Four spins coupled to two boson modes

X and Z are Pauli matrices, a string is a product of them, and a₁ and a₂ annihilate bosons. Enclose the lowest eigenvalue E₀ of
  (a) H = −3X₁ − X₂ − 2X₃ − X₄ + 2a₁†a₁ + (a₁ + a₁†)(Z₁ + Z₂ + 2Z₃) + 4a₂†a₂ + (a₂ + a₂†)(−Z₁ − Z₂ − Z₃ + 2Z₄)
  (b) H = −3X₁ − 3X₂ − 2X₃ − 2X₄ + 2a₁†a₁ + (a₁ + a₁†)(2Z₁ + Z₂ + Z₃) + a₂†a₂ + (a₂ + a₂†)(Z₁ + Z₂ + Z₃ + Z₄)
  (c) H = −4X₁ − 4X₂ − X₃ − 4X₄ + a₁†a₁ + (a₁ + a₁†)(Z₁ + 2Z₂ + 2Z₃) + a₂†a₂ + (a₂ + a₂†)(Z₁ + Z₂ + Z₃ − Z₄)

Bounds are rounded outwards (lower ones down, upper ones up). Percentages come from the rounded numbers as printed.

(a) A mode of frequency ω that couples to a spin operator Q has ωa†a + (a + a†)Q = ω(a + Q/ω)†(a + Q/ω) − Q²/ω. The first term is nonnegative, and is dropped. Here Q²/ω is
  (Z₁ + Z₂ + 2Z₃)²/2 = 3 + Z₁Z₂ + 2Z₁Z₃ + 2Z₂Z₃, for a₁
  (−Z₁ − Z₂ − Z₃ + 2Z₄)²/4 = 7/4 + (1/2)Z₁Z₂ + (1/2)Z₁Z₃ − Z₁Z₄ + (1/2)Z₂Z₃ − Z₂Z₄ − Z₃Z₄, for a₂
so H ≥ −19/4 + K, with K = −3X₁ − X₂ − 2X₃ − X₄ − (3/2)Z₁Z₂ − (5/2)Z₁Z₃ − (5/2)Z₂Z₃ + Z₁Z₄ + Z₂Z₄ + Z₃Z₄. On any set of mutually anticommuting strings P, Σ⟨P⟩² ≤ 1, because the operator Σ⟨P⟩P has the mean Σ⟨P⟩² and squares to that same number. These inequalities can be added with weights. The weighted sets
  3 × {X₁, Z₁Z₂}
  5 × {X₁, Z₁Z₃}
  2 × {X₂, Z₂Z₃}
  3 × {X₃, Z₂Z₃}
  2 × {X₄, Z₁Z₄}
  1 × {X₂, Z₂Z₄}
  1 × {X₄, Z₂Z₄}
  2 × {X₃, Z₃Z₄}
add up to 8⟨X₁⟩² + 3⟨X₂⟩² + 5⟨X₃⟩² + 3⟨X₄⟩² + 3⟨Z₁Z₂⟩² + 5⟨Z₁Z₃⟩² + 5⟨Z₂Z₃⟩² + 2⟨Z₁Z₄⟩² + 2⟨Z₂Z₄⟩² + 2⟨Z₃Z₄⟩² ≤ 19. By Cauchy–Schwarz, with each squared coupling divided by its coefficient in that sum,
  ⟨K⟩² ≤ 19·(9/8 + 1/3 + 4/5 + 1/3 + (9/4)/3 + (25/4)/5 + (25/4)/5 + 1/2 + 1/2 + 1/2) = 16739/120,
so E₀ ≥ −16.5607.

For an upper bound, give the spins (⟨Z⟩, ⟨X⟩) = (0.96, 0.28), (0.96, 0.28), (0.96, 0.28), (−0.96, 0.28), so that ⟨Q⟩ is 3.84 for a₁ and −4.8 for a₂. A coherent state with a = −⟨Q⟩/ω adds −⟨Q⟩²/ω, and ⟨H⟩ = −3·0.28 − 0.28 − 2·0.28 − 0.28 − 0.5·14.7456 − 0.25·23.04 = −15.0928.

Hence −16.5607 ≤ E₀ ≤ −15.0928, a gap of 9.7% of the trial energy's depth below the mean over all spin states with no bosons (at 0).

(b) Here Q²/ω is
  (2Z₁ + Z₂ + Z₃)²/2 = 3 + 2Z₁Z₂ + 2Z₁Z₃ + Z₂Z₃, for a₁
  (Z₁ + Z₂ + Z₃ + Z₄)²/1 = 4 + 2Z₁Z₂ + 2Z₁Z₃ + 2Z₁Z₄ + 2Z₂Z₃ + 2Z₂Z₄ + 2Z₃Z₄, for a₂
so H ≥ −7 + K, with K = −3X₁ − 3X₂ − 2X₃ − 2X₄ − 4Z₁Z₂ − 4Z₁Z₃ − 3Z₂Z₃ − 2Z₁Z₄ − 2Z₂Z₄ − 2Z₃Z₄. The weighted sets
  4 × {X₁, Z₁Z₂}
  1 × {X₁, Z₁Z₃}
  3 × {X₃, Z₁Z₃}
  3 × {X₂, Z₂Z₃}
  2 × {X₄, Z₁Z₄}
  2 × {X₂, Z₂Z₄}
  1 × {X₃, Z₃Z₄}
  1 × {X₄, Z₃Z₄}
add up to 5⟨X₁⟩² + 5⟨X₂⟩² + 4⟨X₃⟩² + 3⟨X₄⟩² + 4⟨Z₁Z₂⟩² + 4⟨Z₁Z₃⟩² + 3⟨Z₂Z₃⟩² + 2⟨Z₁Z₄⟩² + 2⟨Z₂Z₄⟩² + 2⟨Z₃Z₄⟩² ≤ 17. By Cauchy–Schwarz,
  ⟨K⟩² ≤ 17·(9/5 + 9/5 + 4/4 + 4/3 + 16/4 + 16/4 + 9/3 + 4/2 + 4/2 + 4/2) = 5848/15,
so E₀ ≥ −26.7451.

For an upper bound, give the spins (⟨Z⟩, ⟨X⟩) = (0.96, 0.28), (0.96, 0.28), (0.96, 0.28), (0.96, 0.28), so that ⟨Q⟩ is 3.84 for a₁ and 3.84 for a₂. Then ⟨H⟩ = −3·0.28 − 3·0.28 − 2·0.28 − 2·0.28 − 0.5·14.7456 − 14.7456 = −24.9184.

Hence −26.7451 ≤ E₀ ≤ −24.9184, a gap of 7.3% of the trial energy's depth below the mean over all spin states with no bosons (at 0).

(c) Here Q²/ω is
  (Z₁ + 2Z₂ + 2Z₃)²/1 = 9 + 4Z₁Z₂ + 4Z₁Z₃ + 8Z₂Z₃, for a₁
  (Z₁ + Z₂ + Z₃ − Z₄)²/1 = 4 + 2Z₁Z₂ + 2Z₁Z₃ − 2Z₁Z₄ + 2Z₂Z₃ − 2Z₂Z₄ − 2Z₃Z₄, for a₂
so H ≥ −13 + K, with K = −4X₁ − 4X₂ − X₃ − 4X₄ − 6Z₁Z₂ − 6Z₁Z₃ − 10Z₂Z₃ + 2Z₁Z₄ + 2Z₂Z₄ + 2Z₃Z₄. The weighted sets
  3 × {X₁, Z₁Z₂}
  2 × {X₁, Z₁Z₃}
  1 × {X₃, Z₁Z₃}
  5 × {X₂, Z₂Z₃}
  1 × {X₄, Z₁Z₄}
  1 × {X₄, Z₂Z₄}
  1 × {X₄, Z₃Z₄}
add up to 5⟨X₁⟩² + 5⟨X₂⟩² + ⟨X₃⟩² + 3⟨X₄⟩² + 3⟨Z₁Z₂⟩² + 3⟨Z₁Z₃⟩² + 5⟨Z₂Z₃⟩² + ⟨Z₁Z₄⟩² + ⟨Z₂Z₄⟩² + ⟨Z₃Z₄⟩² ≤ 14. By Cauchy–Schwarz,
  ⟨K⟩² ≤ 14·(16/5 + 16/5 + 1 + 16/3 + 36/3 + 36/3 + 100/5 + 4 + 4 + 4) = 14434/15,
so E₀ ≥ −44.0205.

For an upper bound, give the spins (⟨Z⟩, ⟨X⟩) = (0.96, 0.28), (0.96, 0.28), (1, 0), (−0.8, 0.6), so that ⟨Q⟩ is 4.88 for a₁ and 3.72 for a₂. Then ⟨H⟩ = −4·0.28 − 4·0.28 − 4·0.6 − 23.8144 − 13.8384 = −42.2928.

Hence −44.0205 ≤ E₀ ≤ −42.2928, a gap of 4.1% of the trial energy's depth below the mean over all spin states with no bosons (at 0).